A moment hierarchy for spins 1 on a truncated tetrahedron

All 12 sites have spin s = 1. H = Σ J Sᵢ·Sⱼ over 18 bonds:
J = 1 on the path 1–2–…–12, 1–11, 1–12, 2–4, 3–9, 5–7, 6–12, 8–10
It has 531,441 states and 24 site symmetries. Enclose its ground-state energy E₀.

Bounds are rounded outwards (lower ones down, upper ones up). Gaps and percentages come from the printed bounds.

Luttinger–Tisza. The matrix J has det(x − J) = x²(x + 2)³(x + 1)³(x − 2)³(x − 3). Its lowest eigenvalue is −2 (3-fold), so J + μ ⪰ 0 for μ = 2. Then H + ½Σ μSᵢ² is a sum of squares, and E₀ ≥ −½Σ μ s(s+1) = −½(12×2×2) ≥ −24.000. With s² instead, unentangled states have ⟨H⟩ ≥ −12.000.

Or split H into solvable pieces and their symmetry images, and add up the minima. S(A) sums the spins on the sites A:
  0.5 S₁·S(2,11,12) ≥ −0.5×1×(3 + 1) = −2 [12 images]
Pairs in several pieces get their full J: 2×0.5 = 1 on 1–2, 1–11 (and pairs equivalent by symmetry). So E₀ ≥ −12×2 = −24.

From above, couple spins of sizes a and b to c (a ⊗ b → c), step by step. In a coupled state Sᵢ acts as gᵢS(A) (projection theorem), with g = 1 at first. Joining A to B adds the energy K times the product S(A)·S(B), where K = Σ J gᵢgⱼ over the bonds between them:
  Align S(3,10) to 2: g = 1/2.
  Align S(5,12) to 2: g = 1/2.
  S(5,12) with S₆, 2 ⊗ 1 → 1: product (2 − 6 − 2)/2 = −3, K = 2×1×(1/2) = 1, energy −3; g scales by (6 − 3)/2 = 3/2 and −1/2.
  S(3,10) with S₉, 2 ⊗ 1 → 1: product (2 − 6 − 2)/2 = −3, K = 2×1×(1/2) = 1, energy −3; g scales by (6 − 3)/2 = 3/2 and −1/2.
  S₇ with S₈, 1 ⊗ 1 → 0: product (0 − 2 − 2)/2 = −2, K = 1, energy −2.
  S₁ with S(3,9,10), 1 ⊗ 1 → 2: product (6 − 2 − 2)/2 = 1, K = 0, energy 0; g scales by 1/2 and 1/2.
  S(1,3,9,10) with S₁₁, 2 ⊗ 1 → 1: product (2 − 6 − 2)/2 = −3, K = 1×(1/2) + 1×(3/8) = 0.875, energy −2.625; g scales by (6 − 3)/2 = 3/2 and −1/2.
  S(1,3,9,10,11) with S₄, 1 ⊗ 1 → 2: product (6 − 2 − 2)/2 = 1, K = 1×(9/16) = 0.5625, energy 0.5625; g scales by 1/2 and 1/2.
  S(1,3,4,9,10,11) with S(5,6,12), 2 ⊗ 1 → 1: product (2 − 6 − 2)/2 = −3, K = 1×(3/8)×(3/4) + 1×(1/2)×(3/4) + 1×(−1/4)×(3/4) = 15/32, energy −45/32; g scales by (6 − 3)/2 = 3/2 and −1/2.
  S(1,3,4,5,6,9,10,11,12) with S₂, 1 ⊗ 1 → 0: product (0 − 2 − 2)/2 = −2, K = 1×(9/16) + 1×(27/64) + 1×(3/4) = 111/64, energy −111/32.
So E₀ ≤ −2×3 − 2 − 2.625 + 0.5625 − 45/32 − 111/32 = −14.9375, with S = 0.

Matrix-product states of spin 0 keeping 10, 30, 100 and 132 multiplets (2 s) certify E₀ ≤ −16.642, −17.188, −17.195 and −17.195. From below, minimize ⟨H⟩ over moments that obey ⟨O†O⟩ ≥ 0 for O in a growing span of operators, and two commutator conditions that any ground state meets. Quadratics are Sᵢ·Sⱼ, Sᵢ×Sⱼ and the symmetric traceless tensors SᵢᵃSⱼᵇ (also with i = j). Gaps are relative to the best trial energy, −17.195:
  the identity and the 12 spins, which is Luttinger–Tisza with the best μ (5 moments, <0.1 s): E₀ ≥ −24.000, gap 40%
  + quadratics on the 18 bonds (45 moments, <0.1 s): E₀ ≥ −18.339, gap 6.7%
  + quadratics on 42 pairs within distance 2 (103 moments, 0.2 s): E₀ ≥ −18.063, gap 5.0%
  + quadratics on all 66 pairs (117 moments, 0.2 s): E₀ ≥ −17.950, gap 4.4%
  + ⟨[H, Sᵢ·Sⱼ×Sₖ]⟩ = 0 (117 moments, 0.1 s): E₀ ≥ −17.940, gap 4.3%
  + ⟨[O†, [H, O]]⟩ ≥ 0 (117 moments, 0.8 s): E₀ ≥ −17.782, gap 3.4%
  + Sᵢ(Sⱼ·Sₖ) and Sᵢ·Sⱼ×Sₖ on connected sites (405 moments, 0.8 s): E₀ ≥ −17.444, gap 1.4%
So −1.4537 ≤ E₀/12 ≤ −1.4329. Entanglement gains at least −12 + 17.195 = 5.195, and the enclosure's width, 0.249, is 4.8% of that.

The quadratics gain 6.05 in reaching −17.950. That bound falls to −18.274 (5% of the gain lost) without Sᵢ·Sⱼ, falls to −20.866 (48% of the gain lost) without Sᵢ×Sⱼ and falls to −18.051 (2% of the gain lost) without the tensors.

Uncertified mean ⟨Sᵢ·Sⱼ⟩ in the last relaxation (trial state in brackets):
  distance 1: −1.533 (−1.573) on 6 pairs like 1–2, −0.687 (−0.646) on 12 pairs like 1–11
  distance 2: 0.459 (0.450) on 24 pairs like 1–3
  distance 3: −0.462 (−0.465) on 12 pairs like 1–5, −0.002 (−0.002) on 12 pairs like 1–7
The pieces' gap of 40% arises as the trial state's unrounded correlations give 0.5 S₁·S(2,11,12) ≈ −1.43 against −2.

With ⟨H⟩ at most the trial energy, quadratics and commutators certify that in any ground state ⟨Sᵢ·Sⱼ⟩, averaged over the 12 pairs like 1–11, is in [−0.808, −0.592], out of [−2, 1]. Likewise S(S+1) ≤ 3, so the total spin is at most 1.